Metropolis dynamics of the antiferromagnetic Ising chain in a field

Each site of an infinite chain has a spin + or −. A configuration's weight has a factor 1/3 for each pair of equal neighbours and 6 for each + spin. Each site flips at the rate min(1, new weight/old weight). Bound the generator's gap Δ in equilibrium.

All bounds are rounded outwards (lower ones down, upper ones up), and the certificate's g − Σa is rounded down. The percentage width comes from the printed bounds, as does the percentage after “at least”, which is rounded down.

Minus the generator is H = Σhᵢ, where hᵢ flips site i (the dot), and is a projector times the sum g of its two rates:
context | + → − | − → + | g
+·+ | 1 | 2/3 | 5/3
+·− −·+ | 1/6 | 1 | 7/6
−·− | 1/54 | 1 | 55/54

Path coupling gives Δ ≥ κ if a one-site difference between two copies always heals faster, by κ, than it spreads. It spreads to a neighbour at the difference of that neighbour's two flip rates. The worst contexts, one for each net rate:
context | healing rate | spreading rates at offsets −1,1 | net
−+·−− | 7/6 | 4/27, 0 | 55/54
++·+− | 5/3 | 5/6, 4/27 | 37/54
+−·−+ | 55/54 | 1/3, 1/3 | 19/54
++·−− | 7/6 | 5/6, 0 | 1/3
++·++ | 5/3 | 5/6, 5/6 | 0
So it fails.

On 2 free sites (in parentheses) between fixed ones, the nonzero blocks of H are
+(++,+−,−+,−−)+: [[12,−6,−6,0], [−4,5,0,−1], [−4,0,5,−1], [0,−6,−6,12]]/6, eigenvalues 0, 5/6, 2, 17/6
+(++,+−,−+,−−)− (and 1 more with this spectrum): [[63,−9,−54,0], [−54,63,0,−9], [−36,0,37,−1], [0,−54,−54,108]]/54, characteristic polynomial x(1944x³ − 9756x² + 15510x − 7663), eigenvalues 0, 0.982, 1.78, 2.26
−(++,+−,−+,−−)−: [[18,−9,−9,0], [−54,55,0,−1], [−54,0,55,−1], [0,−54,−54,108]]/54, characteristic polynomial x(54x − 55)(162x² − 543x + 433), eigenvalues 0, 55/54, 1.31, 2.04

On 3 free sites, the nonzero blocks of H are
+(+++,++−,+−+,+−−,−++,−+−,−−+,−−−)+: [[162,−54,−54,0,−54,0,0,0], [−36,99,0,−9,0,−54,0,0], [−36,0,54,−9,0,0,−9,0], [0,−54,−54,117,0,0,0,−9], [−36,0,0,0,99,−54,−9,0], [0,−36,0,0,−36,73,0,−1], [0,0,−54,0,−54,0,117,−9], [0,0,0,−54,0,−54,−54,162]]/54, eigenvalues 0, 0.689, (12 − √7)/6, 2.03, 2.25, …
+(+++,++−,+−+,+−−,−++,−+−,−−+,−−−)− (and 1 more with this spectrum): [[117,−9,−54,0,−54,0,0,0], [−54,117,0,−9,0,−54,0,0], [−36,0,46,−1,0,0,−9,0], [0,−54,−54,117,0,0,0,−9], [−36,0,0,0,54,−9,−9,0], [0,−36,0,0,−54,91,0,−1], [0,0,−54,0,−54,0,109,−1], [0,0,0,−54,0,−54,−54,162]]/54, eigenvalues 0, 0.763, 1.21, 1.99, 2.04, …
−(+++,++−,+−+,+−−,−++,−+−,−−+,−−−)−: [[72,−9,−54,0,−9,0,0,0], [−54,72,0,−9,0,−9,0,0], [−36,0,38,−1,0,0,−1,0], [0,−54,−54,109,0,0,0,−1], [−54,0,0,0,72,−9,−9,0], [0,−54,0,0,−54,109,0,−1], [0,0,−54,0,−54,0,109,−1], [0,0,0,−54,0,−54,−54,162]]/54, eigenvalues 0, 0.883, 1.14, 1.83, 2.05, …

A short certificate, checked exactly, is M = {h₁,h₂} + ΣᵢΣ_P aᵢ(P) g(P) Pᵢ ≥ 0, where h = Σg(P) P, with one projector P for each context:
context | g | a₁, a₂ | g − Σa
+·+ | 5/3 | 0.7, 0.75 | 0.216
+·− | 7/6 | 0.8, 0.15 | 0.216
−·+ | 7/6 | 0.2, 0.75 | 0.216
−·− | 55/54 | 0.4, 0.4 | 0.218
The anticommutators have total weight 1 at distance 1, as in H², and farther terms commute and have products ≥ 0. So the translates of M add up to at most H² − 0.216H, and Δ ≥ 0.216.

The transfer matrix on +, − is [[6,3], [18,1]]/3. From 3x² − 7x − 16 = 0 its top eigenvalue is (7 + √241)/6, with left vector (1, 0.2923) and right (1, 1.754). Unrounded, these give P(++) = 0.352, P(+−) = 0.309, P(−+) = 0.309, P(−−) = 0.030.

Upper bounds. A test function Σₓe^(ikx)uₓ gives Δ ≤ f/S, its Dirichlet form over its variance, per site. Below, [w] is 1 where the string w occurs and 0 elsewhere. For u = spin at k = π, f sums probability × rate × |change|² over one direction of each move that contributes: +(−→+)+ 0.28144 × 2/3 × 4; +(−→+)− 0.027425 × 1 × 4; −(−→+) 0.030098 × 1 × 4. S is the Fourier sum of the covariances at all distances, and both come from unrounded values. The best few distinct bounds from each length of string, with k the best multiple of π/2 or π/3 for each u:
u | mean | covariance at distance 0, 1, … | k | S | f | Δ ≤
spin | 0.322 | 0.896, −0.339, 0.128 | π | 1.988 | 0.9806 | 0.494
[++] | 0.352 | 0.228, 0.0636, −0.0241 | 2π/3 | 0.208 | 0.242 | 1.17
[+−] | 0.309 | 0.213, −0.0954, 0.0361 | π | 0.520 | 0.300 | 0.577
[+−+] | 0.281 | 0.202, −0.0792, 0.0406 | π | 0.4913 | 0.2469 | 0.503
[−+−] | 0.144 | 0.123, −0.0208, 0.0406 | π | 0.2958 | 0.2856 | 0.966
[+−+−] | 0.131 | 0.114, −0.0173, 0.0387, −0.0173 | π | 0.2818 | 0.2811 | 0.998
Optimizing u on 2, 3, 4, 7, 9 sites (2, 4, 8, 64, 256 parameters, 0.8 s) gives Δ ≤ 0.494, 0.476914, 0.476881, 0.476879, 0.476879 at k = π.

Lower bounds. Let εₘ be the least nonzero level of m consecutive terms with the worst fixed boundary. Terms more than 1 apart commute, so their products are ≥ 0, and ‖h‖ ≤ 5/3. Squaring the block and adding its translates, as Knabe did, then gives Δ ≥ (mεₘ − 5/3)/(m − 1). Gosset and Mozgunov's weights j(m + 1 − j) on the terms give (75/77)(ε₈ − 1/9) at m = 8. More flexibly, a semidefinite program makes Σᵢⱼhᵢhⱼ/(m − |i − j|) − γΣhᵢ/m + Y⊗1 − 1⊗Y ≥ 0 on the block, where Y acts on the excited states of m − 1 terms, within each class of strings that they connect. Over all translates Y cancels and only distant products are missing, so H² ≥ γH and Δ ≥ γ.
m | largest matrix | εₘ ≥ | that boundary | Knabe | Gosset–Mozgunov | unknowns in Y | γ | seconds
2 | 4 | 5/6 | +…+ | none | none | 4 | 0.230 | 0.02
3 | 8 | 0.6894 | +…+ | 0.200 | 0.263 | 24 | 0.447 | 0.03
4 | 16 | 0.6194 | +…+ | 0.270 | 0.340 | 112 | 0.47669 | 0.04
5 | 32 | 0.5801 | +…+ | 0.308 | 0.374 | 480 | 0.476817 | 0.1
6 | 64 | 0.5547 | +…+ | 0.332 | 0.390 | 1984 | 0.476863 | 2
7 | 128 | 0.5378 | +…+ | 0.349 | 0.398 | – | not run | 0.06
8 | 256 | 0.5259 | +…+ | 0.362 | 0.404 | – | not run | 0.2

What mattered at m = 6. Each version of that inequality is limited by a worst block state (uncertified), whose products at distance 0, 1, … add up to about the best γ, in units of its energy. With Y = 0 it has 7, 18, 25, 25, 18, 7% of its energy on successive terms, whereas Y forces equal shares.
version | % of its energy in the leading contexts | products by distance | γ
Y = 0 | +·+: 73, +·−: 13, −·+: 13, −·−: 1 | 1.532, −1.213, 0.054, 0.0001, ≈0, ≈0 | 0.372
no products beyond distance 1 | +·+: 70, +·−: 14, −·+: 14, −·−: 2 | 1.514, −1.136 | 0.377
full | +·+: 73, +·−: 13, −·+: 13, −·−: 1 | 1.528, −1.100, 0.049, 0.0001, ≈0, ≈0 | 0.476863

So 0.476863 ≤ Δ ≤ 0.476879, a width of 0.0034% of the upper bound. The level ε₈ exceeds Δ by at least 10%.